Concavity in a coupling for the quantum Fredrickson–Andersen model on a star with three arms

The bonds ⟨ij⟩ are 1–2, 1–3, 1–4. Each site is 0 or 1 (excited, at energy δ), and at least one is excited. A site flips with amplitude −g times its number of excited neighbours. Bound the lowest eigenvalue E(δ) over the whole range given, and at its midpoint the ground-state mean O of dH/dδ, which is the number of excited sites.
  (a) g = 3; −5 ≤ δ ≤ −3
  (b) g = 1; 1 ≤ δ ≤ 5
  (c) g = 1; −1 ≤ δ ≤ 3
  (d) g = 1 on site 1 and 2 elsewhere; 5 ≤ δ ≤ 7

Bounds are rounded outwards (lower ones down, upper ones up). Percentages come from the rounded numbers as printed.

(a) No off-diagonal element is positive, so by Perron–Frobenius some ground state is nonnegative and has every symmetry. Up to the site permutations (2 3 4) and (2 3), the amplitudes (with their weights) are ψ₁ on 1000 (1), ψ₂ on 0100 (3), ψ₃ on 1100 (3), ψ₄ on 0110 (3), ψ₅ on 1110 (3), ψ₆ on 0111 (1), ψ₇ on 1111 (1). The weight w counts the configurations that share an amplitude. H is symmetric for the squared norm Σ wψ², and ⟨H⟩ = Σ wψ(Hψ)/Σ wψ². On the amplitudes, H acts as
  (Hψ)₁ = δψ₁ − 9ψ₃
  (Hψ)₂ = δψ₂ − 3ψ₃
  (Hψ)₃ = −3ψ₁ − 3ψ₂ + 2δψ₃ − 6ψ₅
  (Hψ)₄ = 2δψ₄ − 6ψ₅
  (Hψ)₅ = −6ψ₃ − 6ψ₄ + 3δψ₅ − 3ψ₇
  (Hψ)₆ = 3δψ₆ − 9ψ₇
  (Hψ)₇ = −9ψ₅ − 9ψ₆ + 4δψ₇

For any positive ψ, the lowest level is a weighted average of the entry-by-entry ratios Hψ/ψ, as the overlap of ψ with that nonnegative ground state shows. So the least ratio is a lower bound (Barta). Barta's bound at the two ends:
  at δ = −5, ψ = (2, 1, 5, 5, 14, 29, 44) gives Hψ = (−55, −20, −143, −134, −402, −831, −1267) and E ≥ −1267/44 ≥ −28.80
  at δ = −3, ψ = (4, 2, 8, 7, 18, 33, 47) gives Hψ = (−84, −30, −174, −150, −393, −720, −1023) and E ≥ −131/6 ≥ −21.84
A minimum of linear functions is concave, so in between E lies above the chord through these bounds: E ≥ −11.4 + 3.48δ.

The trial state (1, 0, 2, 2, 5, 10, 15) gives
  E ≤ [−18 − 198 − 180 − 1035 − 1350 − 2025 + (1 + 24 + 24 + 225 + 300 + 900)δ]/(1 + 12 + 12 + 75 + 100 + 225) = (−4806 + 1474δ)/425,
so −25.320 ≤ E(−4) ≤ −25.18. The midpoint's ground state is a trial state at both ends, so E(midpoint ± s) ≤ E(midpoint) ± sO. Thus (−21.84 + 25.18) ≤ O ≤ (−25.18 + 28.8), or 3.340 ≤ O ≤ 3.620. Numerically (uncertified) E(−4) ≈ −25.205 and O ≈ 3.469, so the range is 8.1% of |O|.

(b) Now
  (Hψ)₁ = δψ₁ − 3ψ₃
  (Hψ)₂ = δψ₂ − ψ₃
  (Hψ)₃ = −ψ₁ − ψ₂ + 2δψ₃ − 2ψ₅
  (Hψ)₄ = 2δψ₄ − 2ψ₅
  (Hψ)₅ = −2ψ₃ − 2ψ₄ + 3δψ₅ − ψ₇
  (Hψ)₆ = 3δψ₆ − 3ψ₇
  (Hψ)₇ = −3ψ₅ − 3ψ₆ + 4δψ₇

Barta's bound at the two ends:
  at δ = 1, ψ = (56, 19, 45, 23, 39, 24, 35) gives Hψ = (−79, −26, −63, −32, −54, −33, −49) and E ≥ −79/56 ≥ −1.42
  at δ = 5, ψ = (51, 17, 13, 2, 3, 1, 1) gives Hψ = (216, 72, 56, 14, 14, 12, 8) and E ≥ 72/17 ≥ 4.23
The chord gives E ≥ −2.8325 + 1.4125δ.

The trial state (15, 5, 6, 1, 2, 0, 1) gives
  E ≤ [−270 − 90 − 432 − 12 − 90 − 6 + (225 + 75 + 216 + 6 + 36 + 4)δ]/(225 + 75 + 108 + 3 + 12 + 1) = (−900 + 562δ)/424,
so 1.405 ≤ E(3) ≤ 1.86. The ends then give (4.23 − 1.86)/2 ≤ O ≤ (1.86 + 1.42)/2, or 1.185 ≤ O ≤ 1.640. Numerically E(3) ≈ 1.847 and O ≈ 1.307, so the range is 35% of |O|.

(c) Now
  (Hψ)₁ = δψ₁ − 3ψ₃
  (Hψ)₂ = δψ₂ − ψ₃
  (Hψ)₃ = −ψ₁ − ψ₂ + 2δψ₃ − 2ψ₅
  (Hψ)₄ = 2δψ₄ − 2ψ₅
  (Hψ)₅ = −2ψ₃ − 2ψ₄ + 3δψ₅ − ψ₇
  (Hψ)₆ = 3δψ₆ − 3ψ₇
  (Hψ)₇ = −3ψ₅ − 3ψ₆ + 4δψ₇

Barta's bound at the two ends:
  at δ = −1, ψ = (4, 2, 8, 7, 18, 33, 47) gives Hψ = (−28, −10, −58, −50, −131, −240, −341) and E ≥ −131/18 ≥ −7.28
  at δ = 3, ψ = (59, 20, 23, 4, 8, 2, 3) gives Hψ = (108, 37, 43, 8, 15, 9, 6) and E ≥ 108/59 ≥ 1.83
The chord gives E ≥ −5.0025 + 2.2775δ.

The trial state (15, 5, 12, 6, 10, 6, 9) gives
  E ≤ [−540 − 180 − 1440 − 360 − 1350 − 162 − 432 + (225 + 75 + 864 + 216 + 900 + 108 + 324)δ]/(225 + 75 + 432 + 108 + 300 + 36 + 81) = (−4464 + 2712δ)/1257,
so −2.725 ≤ E(1) ≤ −1.39. The ends then give (1.83 + 1.39)/2 ≤ O ≤ (−1.39 + 7.28)/2, or 1.610 ≤ O ≤ 2.945. Numerically E(1) ≈ −1.395 and O ≈ 2.179, so the range is 61% of |O|.

(d) Now
  (Hψ)₁ = δψ₁ − 6ψ₃
  (Hψ)₂ = δψ₂ − ψ₃
  (Hψ)₃ = −2ψ₁ − ψ₂ + 2δψ₃ − 4ψ₅
  (Hψ)₄ = 2δψ₄ − 2ψ₅
  (Hψ)₅ = −4ψ₃ − 2ψ₄ + 3δψ₅ − 2ψ₇
  (Hψ)₆ = 3δψ₆ − 3ψ₇
  (Hψ)₇ = −6ψ₅ − 3ψ₆ + 4δψ₇

Barta's bound at the two ends:
  at δ = 5, ψ = (50, 9, 19, 2, 7, 1, 3) gives Hψ = (136, 26, 53, 6, 19, 6, 15) and E ≥ 19/7 ≥ 2.71
  at δ = 7, ψ = (59, 10, 17, 2, 5, 1, 2) gives Hψ = (311, 53, 90, 18, 29, 15, 23) and E ≥ 311/59 ≥ 5.27
The chord gives E ≥ −3.69 + 1.28δ.

The trial state (13, 2, 4, 0, 1, 0, 0) gives
  E ≤ [−312 − 24 − 384 − 48 + (169 + 12 + 96 + 9)δ]/(169 + 12 + 48 + 3) = (−768 + 286δ)/232,
so 3.990 ≤ E(6) ≤ 4.09. The ends then give (5.27 − 4.09) ≤ O ≤ (4.09 − 2.71), or 1.180 ≤ O ≤ 1.380. Numerically E(6) ≈ 4.058 and O ≈ 1.266, so the range is 16% of |O|.